Be³⁺ in a harmonic well, m = 1: a lower bound from the local energy, built term by term

An electron moves at distance r from a charge 4 fixed at the origin, and at distance ρ from the z axis. A harmonic trap centred on the origin has frequency 2.5 along z and 0 across. E is the lowest level with angular momentum 1 about the z axis. In atomic units
  H = −∇²/2 + V, with V = 25z²/8 − 4/r.
A large variational calculation gives E ≈ −1.34622 (computed), and the continuum for this symmetry starts at 1.25. The task is to prove a lower bound without a basis set.

The configurations are 0 ≤ ρ ≤ r, and V = −4/r + 25r²/8 − 25ρ²/8. The lowest state is unique and has no nodes beyond those that its symmetry forces, so it is χ times a function of r and ρ, where χ = x + iy. As ∇²χ = 0, ∇²(χf) = χΔf, where Δf = ∇²f + 2∇χ·∇f/χ. Then
  |∇r|² = 1, |∇ρ|² = 1, ∇r·∇ρ = ρ/r, Δr = 4/r, Δρ = 3/ρ.

The local energy of φ = χ exp(−S) is
  W = Hφ/φ = V + ΔS/2 − |∇S|²/2.
For any state ψ of this form, integration by parts gives ⟨ψ|H − W|ψ⟩ = ∫|∇ψ − ψ∇φ/φ|²/2 ≥ 0, so E ≥ inf W (Barta's inequality). Here S must be finite inside the region. It may have cusps, but no kink across a surface, which would add a delta function to W. W is concave in the coefficients of S, so optimizing them is a convex problem with one constraint for each configuration, and only a few constraints are active. Adding a multiple of f to S changes W at the rate Δf/2 − ∇S·∇f. It can raise the best bound by at most its coefficient times the sum of these rates, weighted by the active constraints' Lagrange multipliers. Limits are for ε → 0⁺. Where W diverges, the constraint is that its leading coefficient is not negative, and the rates are those of that coefficient. The rates use the printed coefficients. Multipliers and optimized values are only computed. The multipliers add up to 1, apart from those where W diverges, and negligible ones are left out. “Proved” means that W ≥ the bound, with its denominators cleared, was verified rigorously for all configurations by Bernstein subdivision. Proved bounds are rounded down, and the gaps and their percentages come from the bounds and E as printed.

Start with S = αr, for which
  W = 2(α − 2)/r − α²/2 + 25r²/8 − 25ρ²/8.
With α = 2, E ≥ −2 is proved, which leaves a gap of 0.65 to the computed E.
At the optimum, the active constraints are:
  (1) r = 1/ε, ρ = 1/ε (far away, perpendicular to the axis): W → −α²/2, multiplier 0.5
  (2) r = 0.5, ρ = 0.5 (perpendicular to the axis): W = −α²/2 + 4α − 8, multiplier 0.5
Constraint (2) lies on r = ρ, where
  W = 2(α − 2)/ρ − α²/2.

Each new term comes from a scan of simple ones, with constants sized from the variational wave function. Every candidate in turn is added, with all the coefficients roughly optimized, and one is picked by how much of the gap it closes, with a penalty for a long Δf. The other candidates shown are sampled afterwards, favouring those that gain, but leaving out any that beat it or nearly tie. Pairs of the candidates shown are tried too, though some may be skipped. A pair is kept only if it looks clearly better than those tried that include the term picked and have no tiny coefficient. The search also tries dropping a term that it added earlier, or changing any constant in it. These tries are reported only when they are adopted.

Round 1. About 80 candidates are tried for a term βf, including these:
  f = ln(0.5 + r² − ρ²), Δf = 2/(0.5 + r² − ρ²) − 4r²/(0.5 + r² − ρ²)² + 4ρ²/(0.5 + r² − ρ²)².
  f = ρ³/r, Δf = 15ρ/r − 8ρ³/r³. It makes ε²W → −2β² at r = 1/ε, ρ = 1/ε, so β = 0.
  f = (r² − ρ²)/(3 + r)², Δf = 2/(3 + r)² − 16r/(3 + r)³ + 16ρ²/(r(3 + r)³) + 6r²/(3 + r)⁴ − 6ρ²/(3 + r)⁴.
  f = r(r² − ρ²)/(0.3 + r), Δf = 10r/(0.3 + r) − 8ρ²/(r(0.3 + r)) − 10r²/(0.3 + r)² + 10ρ²/(0.3 + r)² + 2r³/(0.3 + r)³ − 2rρ²/(0.3 + r)³.
With all the coefficients optimized again:
  f | rates at (1), (2) | weighted sum | best β | bound
  ln(0.5 + r² − ρ²) | 2, 2 | 2 | 0.23 | −1.70
  (r² − ρ²)/(3 + r)² | 0, 0.082 | 0.041 | no gain (meaning under about 1% of what is left to gain)
  r(r² − ρ²)/(0.3 + r) | 1, 0.63 | 0.82 | 0.73 | −1.44
Keep r(r² − ρ²)/(0.3 + r), so that S = αr + βr(r² − ρ²)/(0.3 + r).
With β = 0.73 and α = 2.06, E ≥ −1.442 is proved, which leaves a gap of 0.096.
At the optimum, the active constraints are:
  (1) r = 0.94, ρ = 0.94 (perpendicular to the axis): W = −α²/2 + 100α/47 + 47β/62 − 200/47, multiplier 0.73
  (2) r = 0.72, ρ = 0 (along the axis): multiplier 0.27
Constraint (2) lies on ρ = 0, where
  W = 2(α − 2)/r + 25r²/8 + 5βr/(0.3 + r) − 5βr²/(0.3 + r)² + βr³/(0.3 + r)³ − (α + 3βr²/(0.3 + r) − βr³/(0.3 + r)²)²/2.

Round 2. About 80 candidates are tried for a term γf, including these:
  f = r(r² − ρ²)/(3 + r), Δf = 2(45r² − 36ρ² + 15r³ − 9rρ² + r⁴)/(r(3 + r)³).
  f = ρ⁴/r³, Δf = 24ρ²/r³ − 24ρ⁴/r⁵.
  f = ρ⁴/(3 + r)², Δf = 24ρ²/(3 + r)² − 24ρ⁴/(r(3 + r)³) + 6ρ⁴/(3 + r)⁴. It makes ε²W → −2γ² at r = 1/ε, ρ = 1/ε, so γ = 0.
  f = ρ⁴/r², Δf = 24ρ²/r² − 18ρ⁴/r⁴. It makes ε²W → −2γ² at r = 1/ε, ρ = 1/ε, so γ = 0.
  f = ln(1 + ρ²), Δf = 8/(1 + ρ²) − 4ρ²/(1 + ρ²)².
  f = (r² − ρ²)/(3 + r)².
  f = (r² − ρ²)/(5 + r²), Δf = 2/(5 + r²) − 18r²/(5 + r²)² + 18ρ²/(5 + r²)² + 8r⁴/(5 + r²)³ − 8r²ρ²/(5 + r²)³.
With all the coefficients optimized again:
  f | rates at (1), (2) | weighted sum | best γ | bound
  r(r² − ρ²)/(3 + r) | 0.24, −0.35 | 0.081 | 0.53 | −1.418
  ρ⁴/r³ | −2.1, 0 | −1.5 | −0.0048 | −1.433
  ln(1 + ρ²) | −0.43, 4 | 0.77 | 0.076 | −1.401
  (r² − ρ²)/(3 + r)² | 0.064, −0.28 | −0.029 | −1.3 | −1.423
  (r² − ρ²)/(5 + r²) | 0.17, −0.65 | −0.051 | −0.72 | −1.420
Keep ln(1 + ρ²), so that S = αr + βr(r² − ρ²)/(0.3 + r) + γ ln(1 + ρ²).
With γ = 0.07, β = 0.828 and α = 2.01, E ≥ −1.403 is proved, which leaves a gap of 0.057.
At the optimum, the active constraints are:
  (1) r = 1.1, ρ = 1.1 (perpendicular to the axis): multiplier 0.68
  (2) r = 0.9, ρ = 0.57 (at 39° to the axis): multiplier 0.3
  (3) r = 0.11, ρ = 0.11 (perpendicular to the axis): multiplier 0.02

Round 3. About 70 candidates are tried for a term δf, including these:
  f = (r² − ρ²)²/(0.3 + r)², Δf = 1200(9r + 60ρ² − 50r³ + 150rρ²)(r² − ρ²)/(r(3 + 10r)⁴).
  f = ln(0.3 + r), Δf = 4/(r(0.3 + r)) − 1/(0.3 + r)².
  f = ρ³/(0.3 + r)², Δf = 15ρ/(0.3 + r)² − 20ρ³/(r(0.3 + r)³) + 6ρ³/(0.3 + r)⁴.
  f = ρ²/r, Δf = 8/r − 6ρ²/r³.
  f = rρ²/(5 + r²), Δf = 8r/(5 + r²) + 8ρ²/(r(5 + r²)) − 22rρ²/(5 + r²)² + 8r³ρ²/(5 + r²)³.
  f = ln(0.5 + r²), Δf = 10/(0.5 + r²) − 4r²/(0.5 + r²)².
  f = ρ³/(3 + r)², Δf = 15ρ/(3 + r)² − 20ρ³/(r(3 + r)³) + 6ρ³/(3 + r)⁴.
With all the coefficients optimized again:
  f | rates at (1), (2), (3) | weighted sum | best δ | bound
  (r² − ρ²)²/(0.3 + r)² | 0, −1.0, 0 | −0.3 | −0.0062 | −1.400
  ln(0.3 + r) | −0.44, −0.83, 36 | 0.17 | 0.012 | −1.400
  ρ³/(0.3 + r)² | −1.0, 1.7, 2.9 | −0.11 | no gain
  ρ²/r | −1.17, 2.48, 7.07 | 0.090 | no gain
  rρ²/(5 + r²) | 0.0066, 0.42, 0.16 | 0.13 | 0.020 | −1.400
  ln(0.5 + r²) | −0.58, −0.98, 8.8 | −0.51 | −0.073 | −1.385
  ρ³/(3 + r)² | −0.039, 0.18, 0.074 | 0.029 | no gain
Keep ln(0.5 + r²), so that S = αr + βr(r² − ρ²)/(0.3 + r) + γ ln(1 + ρ²) + δ ln(0.5 + r²).
With δ = −0.07, γ = 0.12, β = 0.87 and α = 2.07, E ≥ −1.387 is proved, which leaves a gap of 0.041.
At the optimum, the active constraints are:
  (1) r = 1.5, ρ = 1.5 (perpendicular to the axis): multiplier 0.44
  (2) r = 1.026, ρ = 0.781 (at 50° to the axis): multiplier 0.34
  (3) r = 0.43, ρ = 0.43 (perpendicular to the axis): multiplier 0.22

Round 4. About 70 candidates are tried for a term ηf, including these:
  f = ρ⁶/r⁵, Δf = 48ρ⁴/r⁵ − 50ρ⁶/r⁷.
  f = (r² − ρ²)/(0.3 + r)², Δf = 2/(0.3 + r)² − 16r/(0.3 + r)³ + 16ρ²/(r(0.3 + r)³) + 6r²/(0.3 + r)⁴ − 6ρ²/(0.3 + r)⁴.
  f = ρ³/(3 + r)².
  f = ln(0.05 + r² − ρ²), Δf = 2/(0.05 + r² − ρ²) − 4r²/(0.05 + r² − ρ²)² + 4ρ²/(0.05 + r² − ρ²)².
  f = (r² − ρ²)/(1 + r)², Δf = 2/(1 + r)² − 16r/(1 + r)³ + 16ρ²/(r(1 + r)³) + 6r²/(1 + r)⁴ − 6ρ²/(1 + r)⁴.
With all the coefficients optimized again:
  f | rates at (1), (2), (3) | weighted sum | best η | bound
  ρ⁶/r⁵ | −2.8, 3.2, −4.4 | −1.1 | −0.0032 | −1.384
  (r² − ρ²)/(0.3 + r)² | 0.309, −1.13, 1.88 | 0.17 | 0.061 | −1.377
  ρ³/(3 + r)² | −0.212, 0.147, 0.141 | −0.012 | no gain
  ln(0.05 + r² − ρ²) | 20, −7.6, 20 | 11 | 0.00092 | −1.382
  (r² − ρ²)/(1 + r)² | 0.16, −0.524, 0.489 | −0.00018 | no gain
Keep (r² − ρ²)/(0.3 + r)², so that S = αr + βr(r² − ρ²)/(0.3 + r) + γ ln(1 + ρ²) + δ ln(0.5 + r²) + η(r² − ρ²)/(0.3 + r)².
With η = 0.06, δ = −0.12, γ = 0.2, β = 0.887 and α = 2.053, E ≥ −1.379 is proved, which leaves a gap of 0.033.
At the optimum, the active constraints are:
  (1) r = 1.022, ρ = 0.846 (at 56° to the axis): multiplier 0.45
  (2) r = 1.7, ρ = 1.7 (perpendicular to the axis): multiplier 0.36
  (3) r = 0.377, ρ = 0.36 (at 73° to the axis): multiplier 0.19

Round 5. About 70 candidates are tried for a term ζf, including these:
  f = ρ³/r. It makes ε²W → −2ζ² at r = 1/ε, ρ = 1/ε, so ζ = 0.
  f = (r² − ρ²)/(5 + r²).
  f = ln(0.05 + r² − ρ²).
  f = (r² − ρ²)/(3 + r), Δf = 2/(3 + r) − 8r/(3 + r)² + 8ρ²/(r(3 + r)²) + 2r²/(3 + r)³ − 2ρ²/(3 + r)³.
  f = ρ⁴/(1 + r²), Δf = 24ρ²/(1 + r²) − 26ρ⁴/(1 + r²)² + 8r²ρ⁴/(1 + r²)³. It makes ε²W → −2ζ² at r = 1/ε, ρ = 1/ε, so ζ = 0.
  f = r(r² − ρ²)/(3 + r).
  f = ln(3 + ρ²), Δf = 8/(3 + ρ²) − 4ρ²/(3 + ρ²)².
With all the coefficients optimized again:
  f | rates at (1), (2), (3) | weighted sum | best ζ | bound
  (r² − ρ²)/(5 + r²) | −0.224, 0.127, 0.160 | −0.025 | −0.85 | −1.362
  ln(0.05 + r² − ρ²) | −7.7, 20, 7.0 | 5.1 | 0.00040 | −1.376
  (r² − ρ²)/(3 + r) | −0.32, 0.21, 0.24 | −0.023 | −0.84 | −1.365
  r(r² − ρ²)/(3 + r) | −0.23, 0.36, 0.12 | 0.049 | 0.49 | −1.363
  ln(3 + ρ²) | 0.16, −0.70, 0.80 | −0.028 | −0.057 | −1.376
Keep (r² − ρ²)/(5 + r²), so that S = αr + βr(r² − ρ²)/(0.3 + r) + γ ln(1 + ρ²) + δ ln(0.5 + r²) + η(r² − ρ²)/(0.3 + r)² + ζ(r² − ρ²)/(5 + r²).
With ζ = −0.85, η = 0.083, δ = −0.12, γ = 0.133, β = 1.0107 and α = 2.1232, E ≥ −1.3625 is proved, which leaves a gap of 0.016.

In all, S = 2.1232r + 1.0107r(r² − ρ²)/(0.3 + r) + 0.133 ln(1 + ρ²) − 0.12 ln(0.5 + r²) + 0.083(r² − ρ²)/(0.3 + r)² − 0.85(r² − ρ²)/(5 + r²)
gives E ≥ −1.3625. The gap is 2.5% of the first one, and 0.63% of the binding energy. Optimized, all the terms give −1.3622, and leaving out one that was added earlier would give:
  without r(r² − ρ²)/(0.3 + r): −2.00
  without ln(1 + ρ²): −1.398
  without ln(0.5 + r²): −1.385
  without (r² − ρ²)/(0.3 + r)²: −1.384